The Neumann gap of a polyomino of 25 squares

· · · A · · · · ·
· · · B C · · · ·
· · · · D · · · ·
· E F G H I J K ·
· · · L M N O P Q
R S T U V · W · ·
· · · X Y · · · ·

With ∂ψ/∂n = 0 on the boundary of these 25 unit squares, the continuum −∇² has λ₁ = 0. Bound λ₂. Does the Payne–Weinberger bound for convex regions survive?

Bounds are rounded outwards (lower ones down, upper ones up). Widths come from the printed bounds.

Let m be the mean of ψ on a square. Over adjacent pairs, Σ(m − m′)² ≤ ∫|∇ψ|², and the variance within the squares is at most ∫|∇ψ|²/π². Adding the variances between and within them gives 1/λ₂ ≤ 1/a + 1/π², where a is the gap of the squares' graph Laplacian.

Dropping GL, IN, JO, KP, UV and XY leaves a tree. Join every pair of squares by its path. By Cauchy–Schwarz, 25/a is at most the largest total length of the paths through one link.

link | smaller side | sizes | each side's summed distances to it | total length
HM | ABCDEFGHIJK | 11, 14 | 22, 34 | 11×14 + 14×22 + 11×34 = 836
LM | LRSTUX | 6, 19 | 12, 49 | 6×19 + 19×12 + 6×49 = 636
LU | RSTUX | 5, 20 | 7, 68 | 5×20 + 20×7 + 5×68 = 580
MN | NOPQW | 5, 20 | 8, 54 | 5×20 + 20×8 + 5×54 = 530
NO | OPQW | 4, 21 | 4, 74 | 4×21 + 21×4 + 4×74 = 464
DH | ABCD | 4, 21 | 6, 60 | 4×21 + 21×6 + 4×60 = 450
TU | RST | 3, 22 | 3, 89 | 3×22 + 22×3 + 3×89 = 399
CD | ABC | 3, 22 | 3, 81 | 3×22 + 22×3 + 3×81 = 375
GH | EFG | 3, 22 | 3, 64 | 3×22 + 22×3 + 3×64 = 324
HI | IJK | 3, 22 | 3, 64 | 3×22 + 22×3 + 3×64 = 324
ST | RS | 2, 23 | 1, 111 | 2×23 + 23×1 + 2×111 = 291
BC | AB | 2, 23 | 1, 103 | 2×23 + 23×1 + 2×103 = 275
OP | PQ | 2, 23 | 1, 96 | 2×23 + 23×1 + 2×96 = 261
FG | EF | 2, 23 | 1, 86 | 2×23 + 23×1 + 2×86 = 241
IJ | JK | 2, 23 | 1, 86 | 2×23 + 23×1 + 2×86 = 241
MV | VY | 2, 23 | 1, 64 | 2×23 + 23×1 + 2×64 = 197
RS | R | 1, 24 | 0, 134 | 24 + 134 = 158
AB | A | 1, 24 | 0, 126 | 24 + 126 = 150
PQ | Q | 1, 24 | 0, 119 | 24 + 119 = 143
EF | E | 1, 24 | 0, 109 | 24 + 109 = 133
JK | K | 1, 24 | 0, 109 | 24 + 109 = 133
OW | W | 1, 24 | 0, 98 | 24 + 98 = 122
UX | X | 1, 24 | 0, 94 | 24 + 94 = 118
VY | Y | 1, 24 | 0, 87 | 24 + 87 = 111

So a ≥ 25/836 and λ₂ ≥ 0.0298. The full Laplacian has the diagonal (1, 2, 2, 2, 1, 2, 3, 4, 3, 3, 2, 3, 4, 3, 4, 3, 1, 1, 2, 2, 4, 3, 1, 2, 2). With 0.106 taken off it, the pivots are 0.894, 0.775, 0.604, 0.239, 0.894, 0.775, 1.60, −0.905, 4.00, 2.64, 1.52, 2.57, 4.55, 2.51, 2.93, 1.67, 0.297, 0.894, 0.775, 0.604, 1.83, 2.07, 0.208, 1.19, 0.041. Only H's is negative, so a > 0.106 and λ₂ ≥ 0.104. From above, try a bilinear ψ with these corner values:

  ·   ·   · −11 −11   ·   ·   ·   ·   ·
  ·   ·   · −11 −10  −9   ·   ·   ·   ·
  ·   ·   · −10  −8  −7   ·   ·   ·   ·
  ·   2   2   1  −2  −4  −5  −7  −8   ·
  ·   2   2   2   1  −2  −5  −7  −8  −9
 20  19  15   8   4   1  −5  −7  −8  −9
 20  19  15   9   7   6  −7  −6   ·   ·
  ·   ·   ·   8   8   7   ·   ·   ·   ·

Summed from A to Y, ∫|∇ψ|² = (4 + 28 + 30 + 132 + 0 + 4 + 52 + 76 + 34 + 24 + 6 + 168 + 108 + 144 + 24 + 6 + 6 + 6 + 96 + 256 + 82 + 124 + 12 + 10 + 12)/6 = 722/3, ∫ψ² = (4162 + 3436 + 2616 + 1056 + 144 + 112 + 34 + 148 + 592 + 1308 + 2028 + 588 + 90 + 342 + 1308 + 2028 + 2604 + 13692 + 10452 + 5098 + 1804 + 790 + 1410 + 2308 + 1770)/36 = 14980/9 and ∫ψ = −3/4. Without its mean, ψ gives λ₂ ≤ 0.145. On triangles of diameter h, Crouzeix–Raviart elements with Liu's correction, and conforming linear ones, give these lower and upper bounds:

h | edges | lower | upper | width/upper | time
1 | 170 | 0.117 | 0.146 | 20% | 10 ms
1/2 | 640 | 0.125 | 0.137 | 8.8% | 30 ms
1/4 | 2480 | 0.1283 | 0.1328 | 3.4% | 60 ms
1/8 | 9760 | 0.1296 | 0.1315 | 1.4% | 0.5 s (also bounding λ₃ to λ₆)

The farthest corners are 9 apart across and 2 in height. For a convex region, Payne and Weinberger would give λ₂ ≥ π²/85 = 0.116. Here it happens to hold, since λ₂ ≥ 0.1296.